Stability against breakup of charges (−1, −3, +1, +3) of masses (10, 10, 2, 1) in a plane

Four point charges move in a continuous plane, with H = Σ pᵢ²/2mᵢ + Σᵢ<ⱼ qᵢqⱼ/rᵢⱼ and ħ = 1. Particles 1 to 4 have charges −1, −3, +1, +3 and masses 10, 10, 2, 1. E is the bottom of the spectrum, at zero total momentum. Labels such as 13 name groups of particles. Is there a bound state, and by how much?

All bounds are rounded outwards (lower ones down, upper ones up), with T and the required −V rounded up. Percentages come from the printed numbers and, except the first trial function's, are rounded down.

By the HVZ theorem the continuum starts at the lowest breakup into two fragments. A trial energy proves binding only against lower bounds on those. A fragment with no attraction counts as 0, and a pair with attraction −g/r and ν = 1/mᵢ + 1/mⱼ has −2g²/ν. Triples are bounded below by a verified local energy (Barta) or by their pairs. Upper bounds come from Gaussians or from their own breakups. Rounded outwards:
13: g = 1, ν = 0.6, energy [−3.334, −3.333]
14: g = 3, ν = 1.1, energy [−16.364, −16.363]
23: g = 3, ν = 0.6, energy −30
24: g = 9, ν = 1.1, energy [−147.273, −147.272]
123: [−30.050, −30.000], not shown to be below its pair 23
124: [−148.826, −147.351], at least 0.052% below its pair 24
134: [−16.389, −16.363], not shown to be below its pair 14
234: [−147.606, −147.281], at least 0.0054% below its pair 24

The breakups are:
fragments | their charges | energy
13 + 24 | 0, 0 | [−150.607, −150.605]
124 + 3 | −1, +1 | [−148.826, −147.351]
234 + 1 | +1, −1 | [−147.606, −147.281]
14 + 23 | +2, −2 | [−46.364, −46.363]
123 + 4 | −3, +3 | [−30.050, −30.000]
134 + 2 | +3, −3 | [−16.389, −16.363]
12 + 34 | −4, +4 | 0
The lowest is 13 + 24.

A first trial function is exp(−Σ aᵢⱼrᵢⱼ²), with a₁₃ = 4.3, a₁₄ = 0.079, a₂₃ = 0.26, a₂₄ = 110 and the rest zero. Its kinetic energy is Σaν ≈ (4.3 × 0.6 + 0.079 × 1.1 + 0.26 × 0.6 + 110 × 1.1) ≈ 123.8. Each ⟨1/r⟩ is √(2π/Ω), where Ω is the pair's resistance in a network of conductances aᵢⱼ: Ω₁₂ = 3.085, Ω₁₃ = 0.2293, Ω₁₄ = 3.090, Ω₂₃ = 2.963, Ω₂₄ = 0.009086, Ω₃₄ = 2.968. The potential energy is 3 × 1.427 − 5.235 − 3 × 1.426 − 3 × 1.456 − 9 × 26.30 + 3 × 1.455 ≈ −241.9. The total, about −118.1, is 22% short of −150.607.

Sums of such Gaussians, with every aᵢⱼ locally optimized as a random search adds terms, under a growing cap on their widths, give in ball arithmetic the upper bounds U. Margins are relative, and rounded down.
Gaussians | U | margin below −150.607 | seconds
1 | −118.2 | −21.6% | 0.09
3 | −147.9 | −1.80% | 0.5
8 | −150.2 | −0.271% | 0.9
20 | −150.578 | −0.0193% | 1.7
60 | −151.554 | 0.628% | 4.1
200 | −151.616 | 0.669% | 13

U first passes −150.607 with 60 Gaussians. The system is bound, by at least 1.00. A separate splitting of H into triples gives E ≥ −156.15, so the binding energy is at most 5.55.

In the last trial state (⟨1/r⟩ is rounded so as to raise the energy, and ⟨r⟩ is uncertified):
pairs | qᵢqⱼ | ⟨1/r⟩ | ⟨r⟩ | ⟨r⟩ of the pair alone
12 | +3 | 5.9547 | 0.264 | –
13 | −1 | 7.2762 | 0.263 | 0.300
14 | −3 | 6.6636 | 0.268 | 0.183
23 | −3 | 6.9425 | 0.312 | 0.100
24 | −9 | 32.257 | 0.0624 | 0.0611
34 | +3 | 5.7707 | 0.321 | –
Its potential energy is thus V ≤ −303.23, and its kinetic energy is found to be T ≤ 12.446/m₁ + 140.98/m₂ + 9.9215/m₃ + 131.32/m₄. For other masses the same state, best dilated, gives E ≤ −V²/(4T). That proves binding if it's below each breakup whose fragments don't have opposite charges, since a 1/r tail binds any that do. For example:
change | T | E ≤ | those breakups ≥ | verdict
m₂ × 0.5 | 165.73 | −138.70 | −138.34 (13 + 24) | bound
m₂ × 0.9 | 153.19 | −150.05 | −149.14 (13 + 24) | bound
m₂ × 1.1 | 150.35 | −152.89 | −151.84 (13 + 24) | bound
m₂ × 2 | 144.58 | −158.99 | −157.62 (13 + 24) | bound
m₃ × 0.5 | 156.59 | −146.79 | −149.10 (13 + 24) | undecided
m₃ × 0.9 | 152.18 | −151.05 | −150.33 (13 + 24) | bound
m₃ × 1.1 | 151.18 | −152.05 | −150.88 (13 + 24) | bound
m₃ × 2 | 149.15 | −154.12 | −152.99 (13 + 24) | bound
m₄ × 0.5 | 282.95 | −81.24 | −80.48 (13 + 24) | bound
m₄ × 0.9 | 166.22 | −138.29 | −137.10 (13 + 24) | bound
m₄ × 1.1 | 139.69 | −164.55 | −163.88 (13 + 24) | bound
m₄ × 2 | 85.964 | −267.40 | −273.34 (13 + 24) | undecided
At the original masses it's enough that −V ≥ 302.24 > √(4 × 151.63 × 150.607). The repulsions add up to at most 35.18 and can only raise thresholds, so they could all be 2.8% stronger.